Electron capture from He⁺ (n = 3) into Al¹²⁺ (n = 13)

An electron in ℝ³ has H = −½Δ − 13/r_A − 2/r_B in atomic units, with A and B fixed R apart. In ξ = (r_A+r_B)/R and η = (r_B−r_A)/R, the level 14rπ of AlHe¹⁴⁺ has axial angular momentum m = 1, no node in ξ and 12 nodes in η, and 15tπ has one more in η (the names are those of the united atom). How close do their energies E come for 30 ≤ R ≤ 45?

Bounds are rounded outwards (lower ones down, upper ones up). Percentages and the tables' bounds on the gap come from the printed numbers.

A's n = 13 parabolic state with n₁ = 0, n₂ = 11 has E ≈ −1/2 − 2/R − 33/R² − 558/R³, and B's n = 3 state with n₂ = 1 has E ≈ −2/9 − 13/R − 117/(4R²) + 117/(4R³). To order 1/R these uncertified curves meet at 11/(5/18) = 39.6, and with all their terms at 37.8. Their combinations have 11 + 1 = 12 or 13 nodes in η.

With E = −2p²/R², 2r_Ar_B(H−E) is the sum of X = −∂(ξ²−1)∂ + 1/(ξ²−1) + p²(ξ²−1) − 15Rξ on ξ > 1 and Y = −∂(1−η²)∂ + 1/(1−η²) + p²(1−η²) − 11Rη on |η| < 1. Both levels use X's lowest eigenvalue α, with Y's 13th or 14th β. Those never coincide, so 14rπ and 15tπ can't cross. As α + β grows with p and vanishes at a level, the level is above a trial energy exactly when α + β > 0 there. On Laguerre and Legendre series, X and Y are diagonal plus a sum of squares. Dropping the squares beyond a cut gives exact floors under α and β, and zeroing the coefficients beyond it gives ceilings.
At R = 37.5 and p = 20.5, 14rπ has α ≤ −510.9 and β ≤ 508.3, so α + β ≤ −2.6, and 15tπ has α ≥ −511 and β ≥ 512, so α + β ≥ 1. In Y, 420.3(1−η²) − 412.5η crests at η = −0.49 with the value 521.5, 13.2 above 14rπ's β ≈ 508.3, so the electron has to tunnel from B to A.

At 37.5, cuts at N Laguerre and L Legendre terms give:
N | L | 14rπ | 15tπ | apart by at least | time
3 | 21 | [−1.55, −0.56] | [−1.34, −0.51] | overlap | 20 ms
3 | 24 | [−1.06, −0.59] | [−0.87, −0.54] | overlap | 20 ms
3 | 27 | [−0.786, −0.597] | [−0.678, −0.576] | overlap | 30 ms
3 | 30 | [−0.615, −0.600] | [−0.602, −0.590] | overlap | 30 ms
4 | 33 | [−0.60298, −0.60226] | [−0.59317, −0.59269] | 0.00909 | 30 ms
4 | 36 | [−0.60244, −0.60239] | [−0.59285, −0.59278] | 0.00954 | 30 ms

From 30 to 45 the two trade places. The last column has each one's probability (uncertified) of being on B's side of the crest in Y's potential.
R | 14rπ | 15tπ | gap ≤ | on B
30 | [−0.692, −0.691] | [−0.634, −0.633] | 0.059 | 0.62, 0.26
34 | [−0.642, −0.641] | [−0.615, −0.614] | 0.028 | 0.73, 0.26
36 | [−0.618, −0.617] | [−0.603, −0.602] | 0.016 | 0.61, 0.36
37.5 | [−0.602401, −0.602400] | [−0.592790, −0.592789] | 0.00962 | 0.28, 0.68
39 | [−0.593, −0.592] | [−0.580, −0.579] | 0.014 | 0.04, 0.92
41 | [−0.585, −0.584] | [−0.561, −0.560] | 0.025 | <0.01, 0.96
45 | [−0.572, −0.571] | [−0.529, −0.528] | 0.044 | <0.01, 0.99

A table says nothing between its rows, but the product RE falls as R grows, by the virial theorem. So on a stretch [x, y] the gap is at least (y × 15tπ's floor at y − x × 14rπ's ceiling at x)/y. For instance,
on [42, 45], (42×0.58 − 45×0.529)/45 ≥ 0.0123;
on [40.3, 42], (40.3×0.586 − 42×0.553)/42 ≥ 0.00928;
on [39.2, 40.3], (39.2×0.591 − 40.3×0.568)/40.3 ≥ 0.00686;
on [37.53, 37.97], (37.53×0.6021 − 37.97×0.589)/37.97 ≥ 0.00612;
on [37.07, 37.53], (37.07×0.6061 − 37.53×0.5926)/37.53 ≥ 0.00607;
on [36.49, 37.07], (36.49×0.6119 − 37.07×0.596)/37.07 ≥ 0.00632;
on [31.1, 34], (31.1×0.679 − 34×0.615)/34 ≥ 0.00608;
on [30, 31.1], (30×0.691 − 31.1×0.63)/31.1 ≥ 0.0365.
12 stretches prove a gap of at least 0.00500, 31 stretches (1.3 s) prove 0.00900, and 60 stretches (2.7 s) prove 0.00945. So the least gap is in [0.00945, 0.00962], which fixes it to 1.8%; its top end is 4.3% of He⁺'s n = 3 binding energy.

The slopes of the two series differ by 11/R² − 7.5/R³ − 1762/R⁴ = 0.00679 at R = 37.5. With that, Landau–Zener theory (no bound) gives even odds of capture in one passage at the radial speed π(0.00962)²/(2 ln 2 × 0.00679) = 0.031.